The order of the low levels of NH⁶⁺ at R = 1 bohr

Two electrons move in the continuum around fixed nuclei: N and H are a distance R apart, where R = 1. In atomic units Ĥ = h₁ + h₂ + 1/r₁₂, with h = −∇²/2 − 7/r_N − 1/r_H. Energies omit the nuclear repulsion, 7/1 = 7. The point group is C∞v, of whose rotations about the z axis only multiples of 45° are used to sort the states. Levels are numbered 1¹Σ⁺, 2¹Σ⁺, … in each sector. How much of their order can be proved?

Bounds are rounded outwards (lower ones down, upper ones up). Gaps come from the printed numbers.

The states of h below −2.8 are counted by the eigenvalues above 1 of its Birman–Schwinger kernel. Expanding that in 1300 Sturmians, with a bound on the rest, shows that eigenvalue number 15 is at most 0.879, so there are only 14: 6×σ + 3×π + δ. Gaussian orbitals |i⟩ approximate those, and 6×σ + 3×π + δ more allow for correlation. Bounds on their residuals prove h ≥ Σ eᵢ|i⟩⟨i| − 2.8(1 − P), where P projects on all 28. These are the main ones used below, with their radius about the centre of charge, their mean inverse distance from each kind of centre (which shows where they sit) and their e:

orbital | √⟨r²⟩ | ⟨1/r_N⟩ | ⟨1/r_H⟩ | e
1σ | 0.276 | 7.00 | 1.00 | −25.502
2σ | 0.772 | 1.72 | 1.66 | −7.653
1π | 0.771 | 1.78 | 0.91 | −7.022
3σ | 0.922 | 1.78 | 0.69 | −6.808
4σ | 1.4 | 1.00 | 1.42 | −3.952

Without repulsion a configuration has its bare energy, the sum of its e. A state with an electron outside P is only known to lie above −25.502 − 2.8 = −28.302, a ceiling on every bound from these orbitals. Bazley's projection restores part of the repulsion: by Cauchy–Schwarz, 1/r₁₂ is at least the operator that is (Q r₁₂ Q)⁻¹ on a set Q of configurations and 0 elsewhere, so that replacement lowers every level. Here Q holds all 784 products, and the true Ĥ in the same space gives upper bounds (6.6 s). Each gap is relative to the level's distance below the one-electron ion at −25.501.

level | leading configuration (uncertified) | its bare energy | lower | upper | gap
1¹Σ⁺ | (1σ)² over 99% | −25.502 − 25.502 = −51.004 | −47.065 | −46.775 | 1.4%
1³Σ⁺ | 1σ 2σ 97% | −25.502 − 7.653 = −33.155 | −31.776 | −31.763 | 0.21%
2¹Σ⁺ | 1σ 2σ 96% | −25.502 − 7.653 = −33.155 | −31.611 | −31.565 | 0.76%
1³Π | 1σ 1π 98% | −25.502 − 7.022 = −32.524 | −31.008 | −30.991 | 0.31%
2³Σ⁺ | 1σ 3σ 97% | −25.502 − 6.808 = −32.310 | −30.931 | −30.916 | 0.28%
1¹Π | 1σ 1π 97% | −25.502 − 7.022 = −32.524 | −30.864 | −30.818 | 0.87%
3¹Σ⁺ | 1σ 3σ 96% | −25.502 − 6.808 = −32.310 | −30.752 | −30.700 | 1.0%
3³Σ⁺ | 1σ 4σ 98% | −25.502 − 3.952 = −29.454 | −28.570 | −28.524 | 1.5%
4¹Σ⁺ | 1σ 4σ 97% | −25.502 − 3.952 = −29.454 | −28.526 | −28.462 | 2.2%

The same calculation puts every other level at −28.302 or above, so exactly 4·1 + 1·2 + 3·3 + 1·6 = 21 states lie lower, counting each level's spin and spatial degeneracy. The proved order is 1¹Σ⁺ < 1³Σ⁺ < 2¹Σ⁺ < 1³Π < 2³Σ⁺ < 1¹Π < 3¹Σ⁺ < {3³Σ⁺, 4¹Σ⁺}, with overlapping enclosures in braces. Repulsion puts 2³Σ⁺ below 1¹Π, although 1σ 3σ starts 0.214 above 1σ 1π.

Separate Temple–Lehmann bounds with correlated Gaussians narrow 1¹Σ⁺ to [−46.7840836, −46.7840222], 1³Σ⁺ to [−31.76661, −31.76545] and 1³Π to [−30.99478, −30.99374].

Where one configuration makes up at least half of both a triplet and a singlet of the same symmetry, the best of these enclosures test Hund's rule. The means are those of the pure configuration in each spin:

configuration | levels | ⟨r₁₂⟩ | ⟨1/r₁₂⟩ | singlet − triplet | lower level
1σ 2σ | 1³Σ⁺, 2¹Σ⁺ | 0.821, 0.792 | 1.46, 1.71 | [0.15445, 0.20161] | triplet
1σ 1π | 1³Π, 1¹Π | 0.757, 0.717 | 1.60, 1.85 | [0.12974, 0.17678] | triplet
1σ 3σ | 2³Σ⁺, 3¹Σ⁺ | 0.835, 0.812 | 1.43, 1.72 | [0.164, 0.231] | triplet
1σ 4σ | 3³Σ⁺, 4¹Σ⁺ | 1.34, 1.33 | 0.938, 1.01 | [−0.002, 0.108] | undecided